Casimir bounds for spins 1 on a tube of 4 stacked squares

All 16 sites have spin s = 1. H = Σ J Sᵢ·Sⱼ over 28 bonds:
J = 4 on 1–5, 2–6, 3–7, 4–8, 9–13, 10–14, 11–15, 12–16
J = 3 on 5–9, 6–10, 7–11, 8–12
J = 2 on 1–2, 1–4, 2–3, 3–4, 13–14, 13–16, 14–15, 15–16
J = 1 on 5–6, 5–8, 6–7, 7–8, 9–10, 9–12, 10–11, 11–12
Bound E₀, the lowest of its 4.3×10⁷ energies, by splitting H into solvable pieces.

Bounds, including those in the coupled state's steps, are rounded outwards (lower ones down, upper ones up). Gaps, the slack and its shares come from the printed numbers.

If H is a sum of pieces, E₀ is at least the sum of their lowest eigenvalues. S(A) sums the spins on the sites A, so S(A)² = Σ s(s+1) + 2Σ Sᵢ·Sⱼ. Two such spins of sizes a and b, coupled to c (written a ⊗ b → c), have S(A)·S(B) = [c(c+1) − a(a+1) − b(b+1)]/2. Images are under the 16 symmetries generated by (2 4)(6 8)(10 12)(14 16), (1 2)(3 4)(5 6)(7 8)(9 10)(11 12)(13 14)(15 16) and (1 13)(2 14)(3 15)(4 16)(5 9)(6 10)(7 11)(8 12).

Minimizing each bond, E₀ ≥ −8×2×1×(1 + 1) − 8×4×1×(1 + 1) − 8×1×(1 + 1) − 4×3×1×(1 + 1) = −136. That would need S₅·S(1,6,8,9) = −4×2 = −8, below its minimum −5.

A star is a site with some of its neighbours. A linear program shares the couplings among stars:
  0.5 S₅·S(1,6,8) ≥ −0.5×1×(3 + 1) = −2 [8 images]
  S₁·S(2,5) ≥ −1×(2 + 1) = −3 [16 images]
  1.5 S₅·S(1,9) ≥ −1.5×1×(2 + 1) = −4.5 [8 images]
Pairs in several pieces get their full J: 2×1 = 2 on 1–2; 1.5 + 2×1 + 0.5 = 4 on 1–5; 2×0.5 = 1 on 5–6; 2×1.5 = 3 on 5–9 (and pairs equivalent by symmetry). So E₀ ≥ −8×2 − 16×3 − 8×4.5 = −100. Bicliques such as S(1,3)·S(2,4) gain nothing.

Any state's mean energy bounds E₀ from above. A collinear state with 2, 4, 5, 7, 10, 12, 13, 15 down satisfies every bond and gives −8×4 − 4×3 − 8×2 − 8×1 = −68. In a coupled state Sᵢ acts as gᵢS(A) (projection theorem), with g = 1 at first. Joining A to B adds the energy K times the product S(A)·S(B), where K = Σ J gᵢgⱼ over the bonds between them:
  Align S(1,3,8) to 3: g = 1/3.
  Align S(12,13,15) to 3: g = 1/3.
  S(12,13,15) with S₁₆, 3 ⊗ 1 → 2: product (6 − 12 − 2)/2 = −4, K = 4×(1/3) + 2×2×(1/3) = 8/3, energy −32/3; g scales by (12 − 4)/6 = 4/3 and −1/3.
  S(1,3,8) with S₄, 3 ⊗ 1 → 2: product (6 − 12 − 2)/2 = −4, K = 2×2×(1/3) + 4×(1/3) = 8/3, energy −32/3; g scales by (12 − 4)/6 = 4/3 and −1/3.
  S₁₀ with S(12,13,15,16), 1 ⊗ 2 → 3: product (12 − 2 − 6)/2 = 2, K = 0, energy 0; g scales by (2 + 2)/12 = 1/3 and 2/3.
  S(1,3,4,8) with S₆, 2 ⊗ 1 → 3: product (12 − 6 − 2)/2 = 2, K = 0, energy 0; g scales by (6 + 2)/12 = 2/3 and 1/3.
  S(1,3,4,6,8) with S₂, 3 ⊗ 1 → 2: product (6 − 12 − 2)/2 = −4, K = 2×2×(8/27) + 4×(1/3) = 68/27, energy −272/27; g scales by (12 − 4)/6 = 4/3 and −1/3.
  S(10,12,13,15,16) with S₁₄, 3 ⊗ 1 → 2: product (6 − 12 − 2)/2 = −4, K = 4×(1/3) + 2×2×(8/27) = 68/27, energy −272/27; g scales by (12 − 4)/6 = 4/3 and −1/3.
  S(1,2,3,4,6,8) with S₁₁, 2 ⊗ 1 → 3: product (12 − 6 − 2)/2 = 2, K = 0, energy 0; g scales by (6 + 2)/12 = 2/3 and 1/3.
  S(1,2,3,4,6,8,11) with S₇, 3 ⊗ 1 → 2: product (6 − 12 − 2)/2 = −4, K = 4×(64/243) + 1×(8/27) + 1×(64/243) + 3×(1/3) = 635/243, energy −2540/243; g scales by (12 − 4)/6 = 4/3 and −1/3.
  S(1,2,3,4,6,7,8,11) with S₉, 2 ⊗ 1 → 3: product (12 − 6 − 2)/2 = 2, K = 0, energy 0; g scales by (6 + 2)/12 = 2/3 and 1/3.
  S₅ with S(10,12…16), 1 ⊗ 2 → 3: product (12 − 2 − 6)/2 = 2, K = 0, energy 0; g scales by (2 + 2)/12 = 1/3 and 2/3.
  S(1,2,3,4,6,7,8,9,11) with S(5,10,12…16), 3 ⊗ 3 → 0: product (0 − 12 − 12)/2 = −12, K > 2.24609, energy < −26.953.
So E₀ ≤ −2×32/3 − 2×272/27 − 2540/243 − 26.953 < −78.887, with S = 0.

method | certified E₀ | relative gap to −86.684
28 bonds | ≥ −136.000 | 57%
+ 120 stars | ≥ −100.000 | 15%
+ 16 bicliques | ≥ −100.000 | 15%
+ mixtures of S(A)², S(B)², S(A)·S(B) on pairs, ≤ 6 connected sites, stars or bicliques (0.1 s) | ≥ −100.000 | 15%
SDP, ⟨O†O⟩ ≥ 0 for O linear in the spins (16 moments, <0.1 s) | ≥ −136.001 | 57%
SDP, O quadratic (594 moments, 0.9 s) | ≥ −87.553 | 1.0%
collinear | ≤ −68.000 | 22%
coupled | ≤ −78.887 | 9.0%
matrix-product state (80 multiplets kept, S = 0, 3 s) | ≤ −86.684 | 0

Uncertified ⟨Sᵢ·Sⱼ⟩, averaged over images, in the matrix-product state (coupled state in brackets): −1.101 (−1.259) on 1–2, −1.486 (−1.164) on 1–5, −0.910 (−1.057) on 5–6, −1.187 (−1.086) on 5–9. The last split's slack, −86.684 + 100 = 13.316, divides among its pieces by how far their means in that state (from unrounded correlations) exceed their minima:
piece | mean | minimum | share with images
S₁·S(2,5) | −2.587 | −3 | 50%
1.5 S₅·S(1,9) | −4.01 | −4.5 | 29%
0.5 S₅·S(1,6,8) | −1.65 | −2 | 21%